Certifying the spin gap of a C₁₂H₁₀ hydrocarbon with one square and one hexagon in the Hubbard model

The molecule is C₁₂H₁₀, with the SMILES C=Cc1ccc(C=C)c2c1C=C2. Its 12 carbons, numbered in that order, have one π orbital each, and the 13 bonds are 1–2–…–8, 9–10–11–12, 3–10, 6–9 and 9–12. The Hamiltonian is H = −Σ tᵢⱼhᵢⱼ + U Σ nᵢ↑nᵢ↓, where hᵢⱼ = Σσ (c†ᵢσ cⱼσ + h.c.) hops along a bond. The hopping tᵢⱼ is 1.1 on 1–2 and 7–8, 0.9 on 2–3 and 6–7, and 1 on the other bonds, with U = 1.5.

For 12 π electrons in this finite lattice model, E(S) is the lowest energy with total spin S. Which spin lies lowest, and by how much?

Bounds are rounded outwards (lower ones down, upper ones up). Gaps and percentages come from the rounded numbers.

The Hückel levels are ±2.443, ±1.669, ±1.610, ±1.070, ±0.700 and ±0.246, so 12 free electrons close a shell below a gap of 0.492. Atom by atom, the frontier orbitals are (0.18, 0.04, −0.20, 0.27, 0.27, −0.20, 0.04, 0.18, −0.36, −0.36, 0.47, 0.47) at −0.246 and (0.18, −0.04, −0.20, −0.27, 0.27, 0.20, 0.04, −0.18, −0.36, 0.36, 0.47, −0.47) at 0.246. Atoms 1, 3, 5, 7, 9 and 11 form one sublattice, against six in the other, so Lieb's theorem gives S = 0, but not the size of the gap. The table has the first four of the seven possible spins.

S | multiplets | free electrons | E(S) ≤ (Lanczos vector)
0 | 226,512 | −15.48 | −11.549
1 | 382,239 | −14.98 | −11.188
2 | 196,625 | −13.58 | −10.077
3 | 44,044 | −11.44 | −8.507

The trial states suggest Δ = E(1) − E(0) ≈ 0.361, but a positive lower bound on Δ needs a lower bound on E(1) above −11.549. We minimize ⟨H⟩ over moments for which ⟨A†B⟩ is a positive semidefinite matrix, and verify the dual solution in interval arithmetic. The sector enters as ⟨A†Z⟩ = 0 for Z = Σnᵢ − 12 and the total Sᶻ − S and S⁺, which annihilate a multiplet's top state. Moments are averaged over particle–hole conjugation and the symmetry (1↔8, 2↔7, 3↔6, 4↔5, 9↔10, 11↔12). Rung 0 draws A and B from 1, cᵢσ, nᵢ, nᵢ↑nᵢ↓, cᵢ↑cᵢ↓ and the spins Sᵢ, and each later rung adds a family, all together with adjoints, spin-rotated images and i ↔ j.

rung | added | moments | seconds | E(0) ≥ | E(1) ≥ | Δ ≥ | Δ ≤
0 | – | 171 and 294 | 0.4 | −15.476 | −14.984 | −3.435 | 4.288
1 | nᵢ↓cᵢ↑ on the 12 atoms | 222 and 396 | 0.5 | −11.923 | −11.555 | −0.006 | 0.735
2 | Sᶻᵢcⱼ↑ + S⁻ᵢcⱼ↓ on the 13 bonds | 426 and 826 | 2.3 | −11.712 | −11.355 | 0.194 | 0.524
3 | Sᶻᵢcₖ↑ + S⁻ᵢcₖ↓ on the 16 pairs i, k two bonds apart | 877 and 1760 | 11 | −11.647 | −11.305 | 0.244 | 0.459
4 | c†ⱼ↓cᵢ↑cᵢ↓ on the 13 bonds | 1340 and 2732 | 28 | −11.641 | −11.295 | 0.254 | 0.453
5 | c†ᵢσ cⱼσ′ and cᵢσ cⱼσ′ on the 13 bonds | 1585 and 3249 | 38 | −11.628 | −11.276 | 0.273 | 0.440
6 | nᵢcⱼ↑ on the 13 bonds | 2150 and 4422 | 96 | −11.605 | −11.254 | 0.295 | 0.417

Rung 2 is the first to prove Δ > 0, and the last bracket is 34% as wide as the expected gap. For the other spins, rung 1 without the condition on S⁺ gives E(S) ≥ −10.468 for all S ≥ 2. So the ground state is a singlet, and these bounds put every other spin at least 0.295 higher. The differences of each rung's two lower bounds, 0.368, 0.357, 0.342, 0.346, 0.352 and 0.351 from rung 1 on, are only estimates. At rung 3, a rotation-invariant mixture with only ⟨S²⟩ ≥ 2 has 877 moments and gives E(1) ≥ −11.645, a loss of 0.340. Keeping Sᶻ = 1 but dropping the condition on S⁺ gives −11.305, with no loss at these digits.

Some uncertified moments at rung 6, beside the symmetry-averaged trial states', are:

moment | S = 0, optimum | S = 0, trial | S = 1, optimum | S = 1, trial
⟨Sᶻ₁⟩ | 0.000 | 0.000 | 0.037 | 0.026
⟨Sᶻ₂⟩ | 0.000 | 0.000 | −0.003 | −0.005
⟨Sᶻ₃⟩ | 0.000 | 0.000 | 0.036 | 0.030
⟨Sᶻ₄⟩ | 0.000 | 0.000 | 0.070 | 0.068
⟨Sᶻ₉⟩ | 0.000 | 0.000 | 0.122 | 0.123
⟨Sᶻ₁₁⟩ | 0.000 | 0.000 | 0.239 | 0.258
⟨h₁₂⟩ | 1.759 | 1.770 | 1.726 | 1.754
⟨h₂₃⟩ | 0.722 | 0.707 | 0.758 | 0.731
⟨h₃₄⟩ | 1.047 | 1.024 | 1.214 | 1.247
⟨h₃,₁₀⟩ | 1.276 | 1.311 | 1.034 | 1.038
⟨h₄₅⟩ | 1.401 | 1.442 | 1.185 | 1.175
⟨h₉,₁₀⟩ | 0.986 | 1.022 | 0.696 | 0.684
⟨h₉,₁₂⟩ | 0.583 | 0.513 | 1.039 | 1.063
⟨h₁₁,₁₂⟩ | 1.498 | 1.586 | 0.826 | 0.770
electrons per orbital at −0.700 | 1.933 | 1.943 | 1.890 | 1.936
electrons per orbital at −0.246 | 1.764 | 1.855 | 1.056 | 1.014
electrons per orbital at 0.246 | 0.236 | 0.145 | 0.944 | 0.986
electrons per orbital at 0.700 | 0.067 | 0.057 | 0.110 | 0.064

For other values of U the first rungs give these lower bounds on Δ.

U | E(0) ≤ | E(1) ≤ | difference | rung 1 | rung 2 | rung 3
1 | −12.732 | −12.345 | 0.387 | 0.190 | 0.294 | 0.325
2 | −10.488 | −10.140 | 0.348 | −0.193 | 0.106 | 0.173
4 | −7.318 | −6.981 | 0.337 | −0.714 | −0.151 | −0.003
8 | −4.257 | −4.018 | 0.239 | −0.850 | −0.261 | −0.044
16 | −2.241 | −2.112 | 0.129 | −0.564 | −0.181 | −0.007